The hyperfine ground state of a donor with 97 nuclei

A spin 1/2, S₁, has H = Σ A S₁·I (model values, MHz) with 1 × ⁷⁵As (I = 3/2, A = 30), 6 × ²⁹Si (I = 1/2, A = 24), 6 × ²⁹Si (I = 1/2, A = 6), 12 × ²⁹Si (I = 1/2, A = 4), 24 × ²⁹Si (I = 1/2, A = 3), 24 × ²⁹Si (I = 1/2, A = 2) and 24 × ²⁹Si (I = 1/2, A = 1). Bound the lowest energy E₀.

Bounds are rounded outwards (lower ones down, upper ones up), term by term in the sums for δ. Errors come from the printed bounds.

E₀ is at least the sum of the minima of H's parts, and for spins a ≤ b a dot product lies between −a(b+1) and ab. Nucleus by nucleus, E₀ ≥ −30×(1/2)×(3/2 + 1) − 6×24×(1/2)×(1/2 + 1) − 6×6×(1/2)×(1/2 + 1) − 12×4×(1/2)×(1/2 + 1) − 24×3×(1/2)×(1/2 + 1) − 24×2×(1/2)×(1/2 + 1) − 24×1×(1/2)×(1/2 + 1) = −316.5.

Call the groups' total spins S₂ to S₈. A star of bonds has no sign problem, so by Perron–Frobenius the ground state has each at its largest size, K = 3/2 for S₂, 6×1/2 = 3 for S₃, 6×1/2 = 3 for S₄, 12×1/2 = 6 for S₅, 24×1/2 = 12 for S₆, 24×1/2 = 12 for S₇ and 24×1/2 = 12 for S₈. Lieb–Mattis gives its total spin, S = |3/2 + 3 + 3 + 6 + 12 + 12 + 12 − 1/2| = 49. The collinear state gives E₀ ≤ −(1/2)×(30×3/2 + 24×3 + 6×3 + 4×6 + 3×12 + 2×12 + 1×12) = −115.5, and group by group E₀ ≥ −30×(1/2)×(3/2 + 1) − 24×(1/2)×(3 + 1) − 6×(1/2)×(3 + 1) − 4×(1/2)×(6 + 1) − 3×(1/2)×(12 + 1) − 2×(1/2)×(12 + 1) − 1×(1/2)×(12 + 1) = −150.5.

Slice the couplings into nested layers, each with one coupling to a sum of spins S(…):
  6 S₁·S₂ ≥ −6×(1/2)×(3/2 + 1) = −7.5
  18 S₁·S(2,3) ≥ −18×(1/2)×(9/2 + 1) = −49.5
  2 S₁·S(2,3,4) ≥ −2×(1/2)×(15/2 + 1) = −8.5
  S₁·S(2,3,4,5) ≥ −1×(1/2)×(27/2 + 1) = −7.25
  S₁·S(2…6) ≥ −1×(1/2)×(51/2 + 1) = −13.25
  S₁·S(2…7) ≥ −1×(1/2)×(75/2 + 1) = −19.25
  S₁·S(2…8) ≥ −1×(1/2)×(99/2 + 1) = −25.25
So E₀ ≥ −130.5.

For spin 1/2 and A > 0 the ground state has every group up and the central spin down, mixed with single flip-flops. Its energy is −ΣAK/2 − δ, where the secular equation reads δ = Σ A²K/(2ΣAK + 2δ − A). Here 2ΣAK = 462 and A²K = 30²×3/2 = 1350, 24²×3 = 1728, 6²×3 = 108, 4²×6 = 96, 3²×12 = 108, 2²×12 = 48, 1²×12 = 12. The right side falls with δ, so upper and lower bounds alternate, starting from half the largest A:
  δ ≤ 15 gives δ ≥ 1350/462 + 1728/468 + 108/486 + 96/488 + 108/489 + 48/490 + 12/491 ≥ 2.922 + 3.692 + 0.222 + 0.196 + 0.22 + 0.097 + 0.024 = 7.373
  δ ≥ 7.373 gives δ ≤ 1350/446.746 + 1728/452.746 + 108/470.746 + 96/472.746 + 108/473.746 + 48/474.746 + 12/475.746 ≤ 3.022 + 3.817 + 0.23 + 0.204 + 0.228 + 0.102 + 0.026 = 7.629
  δ ≤ 7.629 gives δ ≥ 1350/447.258 + 1728/453.258 + 108/471.258 + 96/473.258 + 108/474.258 + 48/475.258 + 12/476.258 ≥ 3.0183 + 3.8123 + 0.2291 + 0.2028 + 0.2277 + 0.1009 + 0.0251 = 7.6162
  δ ≥ 7.6162 gives δ ≤ 1350/447.2324 + 1728/453.2324 + 108/471.2324 + 96/473.2324 + 108/474.2324 + 48/475.2324 + 12/476.2324 ≤ 3.0186 + 3.8127 + 0.2292 + 0.2029 + 0.2278 + 0.1011 + 0.0252 = 7.6175
So E₀ ≥ −(462/4 + 7.6175) = −123.1175, and E₀ ≤ −123.1162.

From above, couple spins of sizes a and b to c (a ⊗ b → c), step by step. In a coupled state Sᵢ acts as gᵢS(X) (projection theorem), with g = 1 at first. Joining X to Y adds the energy G times the product S(X)·S(Y), where G = Σ A gᵢgⱼ over the bonds between them:
  Align S(2,3,4,5) to 27/2: g = 1/9 for spin 3/2, 2/9 for spin 3 and 4/9 for spin 6.
  Align S(6,7,8) to 36: g = 1/3.
  S₁ with S(2,3,4,5), 1/2 ⊗ 27/2 → 13: product (182 − 0.75 − 195.75)/2 = −7.25, G = 30×(1/9) + 24×(2/9) + 6×(2/9) + 4×(4/9) = 106/9, energy −1537/18; g scales by (0.75 − 7.25)/182 = −1/28 and 29/28.
  S(1…5) with S(6,7,8), 13 ⊗ 36 → 49: product (2450 − 182 − 1332)/2 = 468, G = 3×(−1/28)×(1/3) + 2×(−1/28)×(1/3) + 1×(−1/28)×(1/3) = −1/14, energy −234/7.
So E₀ ≤ −1537/18 − 234/7 < −118.81, with S = 49.

Diagonalizing 8 states certifies −123.1172 ≤ E₀ ≤ −123.1171 MHz. Measured from the upper end, and relative to the 7.6171 that it gains below the collinear state, the errors are 2539% for nuclei, 359% for groups, 96.9% for layers, <0.01% for δ's lower bound on E₀ and 57% for the coupled state. At total Sᶻ = 49, ⟨Sᶻ⟩ ≈ −0.467 for S₁, 1.487 for S₂, 2.984 for S₃, 2.999 for S₄, 5.999 for S₅, 11.999 for S₆, 12.000 for S₇ and 12.000 for S₈, which add up to it apart from rounding.